Stability against breakup of t d d̄ π⁻

Four point charges move in continuous three-dimensional space, with H = Σ pᵢ²/2mᵢ + Σᵢ<ⱼ qᵢqⱼ/rᵢⱼ and ħ = 1. Particles 1 to 4 are t, d, d̄, π⁻, with charges +1, +1, −1, −1 and masses 26.58, 17.75, 17.75, 1.321 in muon masses, so that energies are in muonic hartree. Only Coulomb forces act, and nothing decays. E is the bottom of the spectrum, at zero total momentum. Labels such as 13 name groups of particles. Is there a bound state, and by how much?

All bounds are rounded outwards (lower ones down, upper ones up), with T and the required −V rounded up. Percentages come from the printed numbers and, except the first trial function's, are rounded down.

By the HVZ theorem the continuum starts at the lowest breakup into two fragments. A trial energy proves binding only against lower bounds on those. A fragment with no attraction counts as 0, and a pair with attraction −g/r and ν = 1/mᵢ + 1/mⱼ has −g²/(2ν). Triples are bounded below by a verified local energy (Barta) or by their pairs. Upper bounds come from Gaussians or from their own breakups. Rounded outwards:
13 (t d̄): g = 1, ν = 1/26.58 + 1/17.75, energy [−5.3214, −5.3213]
14 (t π⁻): g = 1, ν = 1/26.58 + 1/1.321, energy [−0.6293, −0.6292]
23 (d d̄): g = 1, ν = 1/17.75 + 1/17.75, energy −4.4375
24 (d π⁻): g = 1, ν = 1/17.75 + 1/1.321, energy [−0.6148, −0.6147]
123 (t d d̄): [−5.3613, −5.3255], at least 0.077% below its pair 13
124 (t d π⁻): [−0.6979, −0.6962], at least 10% below its pair 14
134 (t d̄ π⁻): [−5.3290, −5.3213], not shown to be below its pair 13
234 (d d̄ π⁻): [−4.4440, −4.4375], not shown to be below its pair 23

The breakups are:
fragments | their charges | energy
13 + 24 | 0, 0 | [−5.9362, −5.9360]
123 + 4 | +1, −1 | [−5.3613, −5.3255]
134 + 2 | −1, +1 | [−5.3290, −5.3213]
14 + 23 | 0, 0 | [−5.0668, −5.0667]
234 + 1 | −1, +1 | [−4.4440, −4.4375]
124 + 3 | +1, −1 | [−0.6979, −0.6962]
12 + 34 | +2, −2 | 0
The lowest is 13 + 24.

A first trial function is exp(−Σ aᵢⱼrᵢⱼ²), with a₁₃ = 32, a₁₄ = 0.0099, a₂₃ = 0.15, a₂₄ = 0.42 and the rest zero. Its kinetic energy is (3/2)Σaν ≈ (3/2)(32 × 0.09396 + 0.0099 × 0.7946 + 0.15 × 0.1127 + 0.42 × 0.8133) ≈ 5.06. Each ⟨1/r⟩ is √(8/(πΩ)), where Ω is the pair's resistance in a network of conductances aᵢⱼ: Ω₁₂ = 6.290, Ω₁₃ = 0.03124, Ω₁₄ = 8.330, Ω₂₃ = 6.263, Ω₂₄ = 2.329, Ω₃₄ = 8.304. The potential energy is 0.6363 − 9.028 − 0.5529 − 0.6376 − 1.046 + 0.5538 ≈ −10.07. The total, about −5.01, is 16% short of −5.9362.

Sums of such Gaussians, with every aᵢⱼ locally optimized as a random search adds terms, under a growing cap on their widths, give in ball arithmetic the upper bounds U. Margins are relative, and rounded down.
Gaussians | U | margin below −5.9362 | seconds
1 | −5.03 | −15.3% | 0.09
3 | −5.80 | −2.30% | 0.3
8 | −5.92 | −0.273% | 1
20 | −5.9354 | −0.0135% | 2.2
60 | −5.9359 | −0.00506% | 5.0
200 | −5.9449 | 0.146% | 16

U first passes −5.9362 with 200 Gaussians. The system is bound, by at least 0.00870. A separate splitting of H into triples gives E ≥ −6.381, so the binding energy is at most 0.445.

In the last trial state (⟨1/r⟩ is rounded so as to raise the energy, and ⟨r⟩ is uncertified):
pairs | qᵢqⱼ | ⟨1/r⟩ | ⟨r⟩ | ⟨r⟩ of the pair alone
12 | +1 | 1.5912 | 1.21 | –
13 | −1 | 10.186 | 0.152 | 0.141
14 | −1 | 0.85028 | 1.76 | 1.19
23 | −1 | 2.0582 | 1.20 | 0.169
24 | −1 | 1.2271 | 1.22 | 1.22
34 | +1 | 0.84155 | 1.76 | –
Its potential energy is thus V ≤ −11.888, and its kinetic energy is found to be T ≤ 52.947/m₁ + 4.2439/m₂ + 55.652/m₃ + 0.76425/m₄. For other masses the same state, best dilated, gives E ≤ −V²/(4T). That proves binding if it's below each breakup whose fragments don't have opposite charges, since a 1/r tail binds any that do. For example:
change | T | E ≤ | those breakups ≥ | verdict
m₁ × 0.8 | 6.4430 | −5.483 | −5.452 (13 + 24) | bound
m₁ × 1.25 | 5.5466 | −6.369 | −6.400 (13 + 24) | undecided
m₂ × 0.8 | 6.0048 | −5.883 | −5.926 (13 + 24) | undecided
m₂ × 1.25 | 5.8972 | −5.991 | −5.945 (13 + 24) | bound
m₃ × 0.8 | 6.7288 | −5.250 | −5.243 (13 + 24) | bound
m₃ × 1.25 | 5.3179 | −6.643 | −6.662 (13 + 24) | undecided
m₄ × 0.8 | 6.0896 | −5.801 | −5.821 (13 + 24) | undecided
m₄ × 1.25 | 5.8293 | −6.060 | −6.077 (13 + 24) | undecided
At the original masses it's enough that −V ≥ 11.882 > √(4 × 5.9450 × 5.9362). The repulsions add up to at most 2.433 and can only raise thresholds, so they could all be 0.24% stronger.

Suppose that only one level of the trial state's symmetry lay below ρ = −5.9362, which isn't proved. With the state's variance of 1.39 and ρ − U ≥ 0.00870, Temple's inequality would give E ≥ −5.94490 − 1.39/0.00870 ≥ −166, no better than −6.381. A further calculation, which weights the residual by the inverse kinetic energy (Lehmann and Goerisch), would give −6.157. Without the hypothesis, this shows only that some level lies between that value and ρ.